LiH³⁺ along a magnetic field of 2.4e8 T

Nuclei of charges 3 and 1 are fixed on the z axis at −0.25 and 0.25, at distances r₁ and r₂ from the electron. In atomic units the nonrelativistic electron has H = ½(p + A)² − 500 − 3/r₁ − 1/r₂, with A = 500(−y, x, 0), so B = 1000, and the lowest Landau level is at 0. In the 3D continuum, enclose E, the lowest level with L_z = 0.

Bounds, including those on constants and percentages, are rounded outwards (lower ones down, upper ones up), as are the least and greatest depths. Gaps and percentages come from the printed numbers.

A share 0.17 of p²/2 holds the united charge's level n = 1 at −8/0.17, and lowers the Landau level by 500(1 − √0.83) ≈ 44.5, so E ≥ −91.6.

The Landau level n costs 1000n. Let Vₙ(z) be the attraction's element between levels 0 and n. A unit charge at the origin has V₀ = √500·g, with ζ = √500·|z| and g = √π exp(ζ²) erfc ζ. That peaks at √(500π) ≤ 39.7, where (Vₙ/V₀)² = 1/4, 9/64 and 25/256 for n = 1, 2, 3, and falls as 1/|z| − 0.001/|z|³. On n ≥ 1, a computed matrix norm gives 1/r ≤ 1.61n√B, so the attraction uses at most 4·1.61/√1000 ≤ 0.21 of those levels' cost. Completing the square on them puts E between the lowest levels of the 1D wells V₀ (of all the nuclei) and
  W = V₀ + Y/0.79,  Y = Σ Vₙχₙ over all n ≥ 1.
Freezing z gives χₙ = Vₙ/(1000n), and Schur's test allows the smoothed χₙ = (1000n + ½p_z²)⁻¹Vₙ. The table's Y is summed from unrounded Vₙ.
z | axial attraction | V₀ | V₁ | V₂ | frozen Y | smoothed Y
−0.25 | ∞ | 121 | 59.5 | 45 | 6.2 | 3.1
0 | 16.0 | 15.8 | 0.234 | 0.0099 | 5.5e-5 | 6.1e-5
0.25 | ∞ | 45.6 | 19.8 | 15 | 0.69 | 0.35
0.26 | 106 | 37.2 | 12.3 | 7.8 | 0.20 | 0.16
0.27 | 55.8 | 31.3 | 7.88 | 4.2 | 0.075 | 0.076
0.29 | 30.6 | 23.7 | 3.63 | 1.4 | 0.014 | 0.020
0.33 | 17.7 | 16.3 | 1.07 | 0.23 | 0.0012 | 0.0019
0.45 | 9.29 | 9.16 | 0.118 | 0.0068 | 1.4e-5 | 1.6e-5
1.05 | 3.56 | 3.55 | 0.00330 | 1.1e-5 | 1.1e-8 | 1.1e-8

The nodes of u″ = −q²u, q² = 2(depth + ε), count the levels below ε. Take ε = −47.9 with the frozen W's greatest depth in each step, and ε = −29 with V₀'s least. Start from u′/u = 7.36 and 7.62, for the depths 20.8 and 0 further left, and carry q and u′/u unrounded.
z | greatest | q | final u′/u | least | q | final u′/u
−0.4 to −0.34 | 32 | 5.64i | 6.45 | 20.7 | 4.07i | 5.93
−0.34 to −0.31 | 43.5 | 2.97i | 5.63 | 31.8 | 2.37 | 4.89
−0.31 to −0.29 | 56.6 | 4.17 | 4.75 | 43.2 | 5.33 | 3.94
−0.29 to −0.275 | 72.3 | 6.99 | 3.74 | 56.2 | 7.38 | 2.94
−0.275 to −0.263 | 91.8 | 9.37 | 2.57 | 71.5 | 9.22 | 1.85
−0.263 to −0.253 | 118 | 11.8 | 1.13 | 89.9 | 11.0 | 0.618
−0.253 to −0.244 | 129 | 12.7 | −0.331 | 104 | 12.2 | −0.733
−0.244 to −0.233 | 109 | 11.1 | −1.69 | 83.2 | 10.4 | −1.95
−0.233 to −0.22 | 84.5 | 8.56 | −2.70 | 66 | 8.60 | −2.99
−0.22 to −0.2 | 66.5 | 6.10 | −3.65 | 49.3 | 6.37 | −4.05
−0.2 to −0.18 | 49.6 | 1.84 | −4.01 | 39.2 | 4.52 | −4.85
−0.18 to −0.14 | 39.5 | 4.10i | −3.98 | 27.9 | 1.48i | −5.91
−0.14 to −0.06 | 28.1 | 6.29i | −1.49 | 18.5 | 4.58i | −7.86
Beyond −0.06 the depths 46.5 and 0 add a node if u′/u < −1.67 and −7.62. With 0 and 1 nodes, −47.9 ≤ E ≤ −29.

With fine steps, and χ₁ to χ_N smoothed and used in the trial f(z)(|0⟩ + Σχₙ|n⟩):
N | lower | upper | gap/binding | seconds
0 | −37.69 | −37.07 | 1.7% | 0.5
1 | −37.59 | −37.32 | 0.72% | 0.5
3 | −37.56 | −37.39 | 0.45% | 0.5
10 | −37.54 | −37.41 | 0.35% | 0.5
40 | −37.54 | −37.42 | 0.32% | 0.5
Relative gaps use the electron's binding energy at the best upper bound, 37.42, or about 1020 eV. The adiabatic approximation, which keeps V₀ alone, has its level between −37.09 and −37.07. So the fine steps account for a gap of at most 0.054%, and that approximation misses between 0.88% and 1.3% of the binding. The binding energy is overstated 2.4 times by the shared kinetic energy.

The adiabatic state has ⟨V₀⟩ ≈ 48.7, ⟨z⟩ ≈ −0.24 and √⟨z²⟩ ≈ 0.271 (uncertified), and rms distance from the axis √(2/1000) ≈ 0.0447.

At spacing R the nuclei repel with 3/R:
R | E from | to | total from | to
0.125 | −46.1 | −45.9 | −22.1 | −21.9
0.25 | −40.9 | −40.7 | −28.9 | −28.7
0.375 | −38.6 | −38.4 | −30.6 | −30.4
0.5 | −37.6 | −37.4 | −31.6 | −31.4
0.75 | −36.8 | −36.6 | −32.8 | −32.6
1 | −36.4 | −36.2 | −33.4 | −33.2
2 | −35.9 | −35.7 | −34.4 | −34.2
These points don't bracket a minimum. A lone Li²⁺ with L_z = 0 has its lowest level between −35.4 and −35.2, below every total here.